Anticommuting sets for a multi-spin Ising model in a transverse field on a strip of three triangles

Each site has a spin ½ with Pauli matrices X, Y, Z, and a string is a product of these. Enclose the lowest eigenvalue E₀ of
  (a) H = 2Z₁Z₂Z₃ + 2Z₂Z₃Z₄ + 2Z₃Z₄Z₅ − 5X₁ − X₂ − X₃ − X₄ − 5X₅
  (b) H = 3Z₁Z₂Z₃ − 3Z₂Z₃Z₄ + 3Z₃Z₄Z₅ − 2X₁ − 2X₂ − 3X₃ − 2X₄ − 2X₅

Bounds are rounded outwards (lower ones down, upper ones up). Percentages come from the rounded numbers as printed.

(a) Giving each term its own lowest eigenvalue, E₀ ≥ −19. These terms anticommute:
  Z₁Z₂Z₃ with X₁, X₂, X₃
  Z₂Z₃Z₄ with X₂, X₃, X₄
  Z₃Z₄Z₅ with X₃, X₄, X₅
A sum Σ aP of mutually anticommuting strings squares to Σ a², so it is at least −√(Σ a²). Splitting the terms into such groups,
  −5X₁ + 2Z₁Z₂Z₃ ≥ −√(25 + 4) = −√29
  −X₄ + 2Z₂Z₃Z₄ ≥ −√(1 + 4) = −√5
  −5X₅ + 2Z₃Z₄Z₅ ≥ −√(25 + 4) = −√29
  −X₂ − X₃ ≥ −2 (term by term)
and E₀ ≥ −2 − √5 − 2√29 ≥ −15.0064.

Putting a = ⟨P⟩ gives Σ⟨P⟩² ≤ 1 on any such set. These inequalities can be added with weights, even where the sets overlap. The weighted sets
  4 × {Z₁Z₂Z₃, X₁}
  1 × {Z₂Z₃Z₄, X₂}
  1 × {Z₂Z₃Z₄, X₃}
  1 × {Z₂Z₃Z₄, X₄}
  4 × {Z₃Z₄Z₅, X₅}
add up to 4⟨Z₁Z₂Z₃⟩² + 3⟨Z₂Z₃Z₄⟩² + 4⟨Z₃Z₄Z₅⟩² + 4⟨X₁⟩² + ⟨X₂⟩² + ⟨X₃⟩² + ⟨X₄⟩² + 4⟨X₅⟩² ≤ 11. By Cauchy–Schwarz, with each squared coupling divided by its coefficient in that sum,
  ⟨H⟩² ≤ 11·(4/4 + 4/3 + 4/4 + 25/4 + 1 + 1 + 1 + 25/4) = 1243/6,
so E₀ ≥ −14.3933.

For an upper bound, start from the state with X₁ = X₂ = X₃ = X₄ = X₅ = 1. With c = cos θ and s = sin θ, U = exp(iθG/2) has U†PU = cP + i·sPG if P anticommutes with G. Apply U in turn for
  G = Y₂Z₃Z₄, c₁ = 4/5, s₁ = −3/5
  G = Z₃Z₄Y₅, c₂ = 24/25, s₂ = −7/25
  G = Y₁Z₂Z₃, c₃ = 24/25, s₃ = −7/25
Only products of the fixed strings have nonzero means in the starting state, so ⟨Z₁Z₂Z₃⟩ = s₃ = −7/25, ⟨Z₂Z₃Z₄⟩ = s₁ = −3/5, ⟨Z₃Z₄Z₅⟩ = s₂ = −7/25, ⟨X₁⟩ = c₃ = 24/25, ⟨X₂⟩ = c₁c₃ = 96/125, ⟨X₃⟩ = c₁c₂c₃ = 2304/3125, ⟨X₄⟩ = c₁c₂ = 96/125, ⟨X₅⟩ = c₂ = 24/25. This gives ⟨H⟩ = 2·(−7/25) + 2·(−3/5) + 2·(−7/25) − 5·(24/25) − 96/125 − 2304/3125 − 96/125 − 5·(24/25) ≤ −14.1932.

Hence −14.3933 ≤ E₀ ≤ −14.1932, a gap of 1.4% of the trial energy's depth below the spectrum's mean (at 0). Numerically (uncertified) E₀ ≈ −14.2111, so the lower bound has 91% of the slack. In the numerical ground state the sets have Σ⟨P⟩² ≈ 1.00, 0.95, 0.91, 0.95, 1.00. Equality in the bound would need, among other things, ⟨Z₁Z₂Z₃⟩ ≈ −0.38 and ⟨Z₃Z₄Z₅⟩ ≈ −0.38, where that state has −0.30 and −0.30.

(b) Term by term, E₀ ≥ −20. Grouping the terms,
  −3X₃ + 3Z₁Z₂Z₃ ≥ −√(9 + 9) = −3√2
  −2X₄ − 3Z₂Z₃Z₄ ≥ −√(4 + 9) = −√13
  −2X₅ + 3Z₃Z₄Z₅ ≥ −√(4 + 9) = −√13
  −2X₁ − 2X₂ ≥ −4 (term by term)
and E₀ ≥ −4 − 3√2 − 2√13 ≥ −15.4538.

The weighted sets
  5 × {Z₁Z₂Z₃, X₁}
  4 × {Z₁Z₂Z₃, X₃}
  5 × {Z₂Z₃Z₄, X₂}
  4 × {Z₂Z₃Z₄, X₄}
  3 × {Z₃Z₄Z₅, X₃}
  1 × {Z₃Z₄Z₅, X₄}
  5 × {Z₃Z₄Z₅, X₅}
add up to 9⟨Z₁Z₂Z₃⟩² + 9⟨Z₂Z₃Z₄⟩² + 9⟨Z₃Z₄Z₅⟩² + 5⟨X₁⟩² + 5⟨X₂⟩² + 7⟨X₃⟩² + 5⟨X₄⟩² + 5⟨X₅⟩² ≤ 27. By Cauchy–Schwarz,
  ⟨H⟩² ≤ 27·(9/9 + 9/9 + 9/9 + 4/5 + 4/5 + 9/7 + 4/5 + 4/5) = 7074/35,
so E₀ ≥ −14.2167.

For an upper bound, start from the state with X₁ = X₂ = X₃ = X₄ = X₅ = 1. Apply U in turn for
  G = Z₁Z₂Y₃, c₁ = 12/13, s₁ = −5/13
  G = Z₂Z₃Y₄, c₂ = 12/13, s₂ = 5/13
  G = Z₃Z₄Y₅, c₃ = 12/13, s₃ = −5/13
Then ⟨Z₁Z₂Z₃⟩ = s₁ = −5/13, ⟨Z₂Z₃Z₄⟩ = s₂ = 5/13, ⟨Z₃Z₄Z₅⟩ = s₃ = −5/13, ⟨X₁⟩ = c₁ = 12/13, ⟨X₂⟩ = c₁c₂ = 144/169, ⟨X₃⟩ = c₁c₂c₃ = 1728/2197, ⟨X₄⟩ = c₂c₃ = 144/169, ⟨X₅⟩ = c₃ = 12/13. This gives ⟨H⟩ = 3·(−5/13) − 3·(5/13) + 3·(−5/13) − 2·(12/13) − 2·(144/169) − 3·(1728/2197) − 2·(144/169) − 2·(12/13) ≤ −12.9217.

Hence −14.2167 ≤ E₀ ≤ −12.9217, a gap of 10% of the trial energy's depth below the spectrum's mean (at 0). Numerically E₀ ≈ −13.1418, so the lower bound has 83% of the slack. In the ground state the sets have Σ⟨P⟩² ≈ 0.96, 0.76, 0.86, 0.86, 0.76, 0.82, 0.96. Equality in the bound would need, among other things, ⟨Z₁Z₂Z₃⟩ ≈ −0.63, ⟨Z₃Z₄Z₅⟩ ≈ −0.63 and ⟨X₃⟩ ≈ 0.81, where that state has −0.50, −0.50 and 0.72.